Two-electron density-matrix bounds for acetaldehyde oxide (CH₃CHOO), (10e, 9o)

The model geometry is Cs, with these bond lengths in Å: C1–C2 1.47; C2–O1 1.26; O1–O2 1.32; C1–H1, C1–H2 1.10; C1–H3 1.09; C2–H4 1.09. Angles: O1–C2–C1 120°, O2–O1–C2 118°, H4–C2–C1 126°, H3–C1–C2 112°, H1–C1–C2 109°. Dihedrals: H1–C1–C2–O1 57°, O2–O1–C2–C1 0°, O1–C2–C1–H3 180°, H4–C2–C1–H3 0°. H is the Coulomb Hamiltonian of 10 electrons in the 9 natural orbitals of a ¹A′ CASSCF/cc-pVDZ solution, with 11 inner orbitals (11 a′) kept full. This finite model is defined by its integrals in double precision, and its lower bounds say nothing about the continuum.

Orbitals (Cs labels; main atomic weights):
1 (a′): σ(C1–H1, C1–H2); H1/H2 1s 44%, C1 2p 35%
2 (a″): σ(C1–H1, C1–H2); C1 2p 49%, H1/H2 1s 36%
3 (a″): π(O1–O2); O1 2p 54%, O2 2p 32%
4 (a′): σ(O1–O2); O1 2p 50%, O2 2p 43%
5 (a″): mixed; O2 2p 45%, C2 2p 39%
6 (a″): π*(C2–O1, O1–O2); C2 2p 51%, O1 2p 27%
7 (a′): σ*(O1–O2); O2 2p 52%, O1 2p 29%
8 (a″): σ*(C1–H1, C1–H2); H1/H2 1s 53%, C1 2p 41%
9 (a′): σ*(C1–H1, C1–H2); H1/H2 1s 53%, C1 2s 24%

The determinant Φ with occupations |222220000⟩ lies at −227.6032 hartree. E is H's lowest singlet eigenvalue, in millihartree (mEh) from there, and −E will be called the correlation energy. How closely does each positivity condition bound E, and what does it forbid?

Energy bounds are rounded outwards (lower ones down, upper ones up). The gaps and percentages that follow come from the printed numbers, and are rounded down where marked ≥.

⟨H⟩ is linear in the one- and two-electron density matrices (the moments), so its minimum under conditions that every state obeys is a lower bound, here certified in interval arithmetic. The minimizing moments are called the optimum. With annihilators a, occupations n = a†a and their total N, ⟨B†B⟩ ≥ 0 for any linear combination B of monomials aa (D), a†a† (Q) or a†a (G). For aaa (T1) or a†aa (T2), the three-electron terms cancel in ⟨B†B + BB†⟩ ≥ 0. The moments are spin-invariant, and obey the sum rules ⟨X(N − 10)⟩ = ⟨XS_z⟩ = 0 for X = 1 or a†a. So the 10 electrons form 15 singlet and 30 triplet pairs, and the 8 holes 10 and 18. The 906 distinct moments fill blocks of these sizes.
operators | A′ | A″
D, Q, spin 0 | 25 | 20
D, Q, spin 1 | 16 | 20
G, spin 0 | 41 | 40
G, spin 1 | 41 | 40
T1, spin 1/2 | 120 | 120
T1, spin 3/2 | 44 | 40
T2, spin 1/2 | 364 | 365
T2, spin 3/2 | 164 | 160

H couples Φ by V = 149 mEh to a function with occupations |222202000⟩ that lies Δ = 488 above it, so those two alone reach about Δ/2 − √(V² + Δ²/4) = −42. Full CI (2,676 ¹A′ functions) gives a state Ψ with the leading weights |222220000⟩ 0.874, |222202000⟩ 0.067, |221121100⟩ 0.015, |222020200⟩ 0.011, |112220011⟩ 0.0059, |022220002⟩ 0.0034 and occupations 1.983, 1.980, 1.972, 1.952, 1.852, 0.174, 0.050, 0.019, 0.019. Ψ proves E ≤ −145.986 and is numerically exact, so a lower bound's gap to that is its own slack. Among cheaper upper bounds, CISD (121 functions) gives −131.7, CISDT (541 functions) gives −138.2 and CISDTQ (1,395 functions) gives −145.58.

In the ladder, Pauli caps each spin orbital at one electron. An eigenvalue is the least value of a condition's mean square over B with coefficients of norm 1, and the last column has those below −10⁻⁵ of the next two conditions, at each optimum.
conditions | E ≥ | gap | gap over −E | seconds | eigenvalues
D | −8456 | 8310.014 | 5692% | 0.3 | Q −4.0, G −20
D+Pauli | −6144 | 5998.014 | 4109% | 0.4 | Q −1.0, G −7.7
DQ | −1382 | 1236.014 | 847% | 0.5 | G −3.0, T1 −0.50
DG | −172.5 | 26.514 | 18% | 0.6 | Q −0.080, T1 −0.079
DQG | −154.92 | 8.934 | 6.1% | 0.6 | T1 −0.0061, T2 −0.0099
DQG+T1 | −149.91 | 3.924 | 2.7% | 1.5 | T2 −0.0044
DQG+T2 | −146.898 | 0.912 | 0.62% | 13 | –
DQG+T1+T2 | −146.898 | 0.912 | 0.62% | 17 | –

D alone lets orbital 4 [σ(O1–O2)] hold 4.83 electrons, and Pauli closes 28% of the D gap.

The D+Pauli optimum violates Q, for example on orbital 4 [σ(O1–O2)]. For B = a†₄↑a†₄↓, B†B = (1−n₄↑)(1−n₄↓) = 1 − n₄↑ − n₄↓ + n₄↑n₄↓ has the mean 0.013 in Ψ, but −0.968 in that optimum. In all, Q closes 79% of the D+Pauli gap. Imposing this inequality alone gives E ≥ −5829, or 6.6% of the gain from Q.

The DQ optimum violates G, for example on orbitals 7 [σ*(O1–O2)] and 8 [σ*(C1–H1, C1–H2)]. For B = a†₈↑a₇↓, B†B = n₇↓(1−n₈↑) = n₇↓ − n₇↓n₈↑ has the mean 0.025 in Ψ, but −1.216 in that optimum. In all, G closes 99.3% of the DQ gap. Imposing this inequality alone gains next to nothing. All of G on these 2 orbitals gives E ≥ −1380, or 0.2% of the gain from G.

The DG optimum violates Q, for example on orbitals 3 [π(O1–O2)], 5 [mixed] and 6 [π*(C2–O1, O1–O2)]. Take B₁ = a†₆↑a†₆↓, B₂ = a†₅↑a†₅↓ and B₃ = a†₃↑a†₃↓.
rounded mean of | Ψ | DG
B₁†B₁ = (1−n₆↑)(1−n₆↓) = 1 − n₆↑ − n₆↓ + n₆↑n₆↓ | 0.903 | 0.869
B₂†B₂ = (1−n₅↑)(1−n₅↓) = 1 − n₅↑ − n₅↓ + n₅↑n₅↓ | 0.071 | 0.071
B₃†B₃ = (1−n₃↑)(1−n₃↓) = 1 − n₃↑ − n₃↓ + n₃↑n₃↓ | 0.003 | 0.014
B₁†B₂ = a₆↓a₆↑a†₅↑a†₅↓ = a†₅↑a†₅↓a₆↓a₆↑ | −0.250 | −0.263
B₁†B₃ = a₆↓a₆↑a†₃↑a†₃↓ = a†₃↑a†₃↓a₆↓a₆↑ | −0.050 | −0.117
B₂†B₃ = a₅↓a₅↑a†₃↑a†₃↓ = a†₃↑a†₃↓a₅↓a₅↑ | 0.014 | −0.020
For B = B₁ + 2B₂ + 2B₃, the last column gives ⟨B†B⟩ = 0.869 + 4×0.071 + 4×0.014 − 4×0.263 − 4×0.117 − 8×0.020 = −0.471, against 0.111 in Ψ. In all, Q closes 66% of the DG gap. Imposing this 3×3 block alone gives E ≥ −169.6, or 16% of the gain from Q. All of Q on these 3 orbitals gives E ≥ −167.6, or 28% of that gain.

The DQG optimum violates T1, for example on orbitals 3 [π(O1–O2)], 4 [σ(O1–O2)] and 7 [σ*(O1–O2)]. Take B₁ = a₇↓a₄↑a₃↑ and B₂ = a₇↑a₄↑a₃↓ (braces are anticommutators).
rounded mean of | Ψ | DQG
{B₁†, B₁} = n₃↑n₄↑n₇↓ + (1−n₃↑)(1−n₄↑)(1−n₇↓) = 1 − n₃↑ − n₄↑ − n₇↓ + n₃↑n₄↑ + n₃↑n₇↓ + n₄↑n₇↓ | 0.0094 | 0.0067
{B₂†, B₂} = n₃↓n₄↑n₇↑ + (1−n₃↓)(1−n₄↑)(1−n₇↑) | 0.0007 | 0.0002
{B₁†, B₂} = [n₄↑ + (1−n₄↑)]a†₃↑a†₇↓a₇↑a₃↓ = a†₃↑a†₇↓a₇↑a₃↓ | 0.0017 | 0.0041
In the last column the cross term's size exceeds the Cauchy–Schwarz limit √(0.0067×0.0002) = 0.0012. For B = B₁ − 2B₂, ⟨B†B + BB†⟩ = 0.0067 + 4×0.0002 − 4×0.0041 = −0.0089, against 0.0054 in Ψ. In all, T1 closes 56% of the DQG gap. Imposing this 2×2 block alone gives E ≥ −154.87, or 1.0% of the gain from T1. All of T1 on these 3 orbitals gives E ≥ −154.84, or 1.6% of that gain.

The DQG optimum violates T2, for example on orbitals 3 [π(O1–O2)], 4 [σ(O1–O2)] and 7 [σ*(O1–O2)]. Take B₁ = a†₃↓a₄↑a₃↑ and B₂ = a†₇↓a₇↑a₄↑.
rounded mean of | Ψ | DQG
{B₁†, B₁} = n₃↑(1−n₃↓)n₄↑ + (1−n₃↑)n₃↓(1−n₄↑) = n₃↓ − n₃↑n₃↓ + n₃↑n₄↑ − n₃↓n₄↑ | 0.0084 | 0.0041
{B₂†, B₂} = n₄↑n₇↑(1−n₇↓) + (1−n₄↑)(1−n₇↑)n₇↓ | 0.0005 | −0.0005
{B₁†, B₂} = −[n₄↑ + (1−n₄↑)]a†₃↑a†₇↓a₇↑a₃↓ = −a†₃↑a†₇↓a₇↑a₃↓ | −0.0017 | −0.0041
The last column's −0.0005 for B₂ is already impossible, and the cross term makes it worse. For B = B₁ + B₂, ⟨B†B + BB†⟩ = 0.0041 − 0.0005 − 2×0.0041 = −0.0046, against 0.0055 in Ψ. In all, T2 closes 90% of the DQG gap. Imposing this 2×2 block alone gives E ≥ −154.69, or 2.9% of the gain from T2. All of T2 on these 3 orbitals gives E ≥ −154.59, or 4.1% of that gain.

The DQG+T1 optimum violates T2, for example on orbitals 4 [σ(O1–O2)], 6 [π*(C2–O1, O1–O2)] and 7 [σ*(O1–O2)]. Take B₁ = a†₆↓a₇↑a₆↑ and B₂ = a†₄↓a₇↑a₄↑.
rounded mean of | Ψ | DQG+T1
{B₁†, B₁} = n₆↑(1−n₆↓)n₇↑ + (1−n₆↑)n₆↓(1−n₇↑) = n₆↓ − n₆↑n₆↓ + n₆↑n₇↑ − n₆↓n₇↑ | 0.00787 | 0.00790
{B₂†, B₂} = n₄↑(1−n₄↓)n₇↑ + (1−n₄↑)n₄↓(1−n₇↑) | 0.00054 | 0.00045
{B₁†, B₂} = [n₇↑ + (1−n₇↑)]a†₄↓a†₆↑a₆↓a₄↑ = a†₄↓a†₆↑a₆↓a₄↑ | 0.00181 | 0.00250
In the last column the cross term's size exceeds the Cauchy–Schwarz limit √(0.00790×0.00045) = 0.00189. For B = B₁ − 3B₂, ⟨B†B + BB†⟩ = 0.00790 + 9×0.00045 − 6×0.00250 = −0.00305, against 0.00187 in Ψ. In all, T2 closes 77% of the DQG+T1 gap. Imposing this 2×2 block alone gives E ≥ −149.86, or 1.7% of the gain from T2. All of T2 on these 3 orbitals gives E ≥ −149.84, or 2.3% of that gain.

The optima's moments, here and above, are uncertified. In this selection, n with no arrow counts both spins, and S is an orbital's spin.
rounded mean of | Ψ | DQG+T1+T2 | DQG+T1 | DQG | DQ
n₁ | 1.983 | 1.982 | 1.982 | 1.981 | 1.000
n₂ | 1.980 | 1.980 | 1.978 | 1.977 | 1.146
n₃ | 1.972 | 1.971 | 1.970 | 1.967 | 1.113
n₄ | 1.952 | 1.949 | 1.947 | 1.945 | 1.000
n₅ | 1.852 | 1.851 | 1.849 | 1.844 | 1.493
n₆ | 0.174 | 0.176 | 0.179 | 0.186 | 1.247
n₇ | 0.050 | 0.052 | 0.055 | 0.058 | 1.000
n₈ | 0.019 | 0.019 | 0.020 | 0.023 | 1.002
n₉ | 0.019 | 0.019 | 0.019 | 0.019 | 1.000
a†₆↑a†₆↓a₅↓a₅↑ | −0.250 | −0.250 | −0.252 | −0.253 | −0.004
a†₇↑a†₇↓a₄↓a₄↑ | −0.110 | −0.113 | −0.117 | −0.118 | 0.000
a†₉↑a†₉↓a₁↓a₁↑ | −0.062 | −0.062 | −0.064 | −0.072 | 0.000
S₄·S₇ | −0.016 | −0.016 | −0.017 | −0.018 | 0.000
S₃·S₆ | −0.011 | −0.011 | −0.011 | −0.011 | −0.016

So −146.898 ≤ E ≤ −145.986. CISD provably holds at least 131.7/154.92 ≥ 85.0% of the correlation energy by DQG, and 131.7/146.898 ≥ 89.6% by DQG+T1+T2.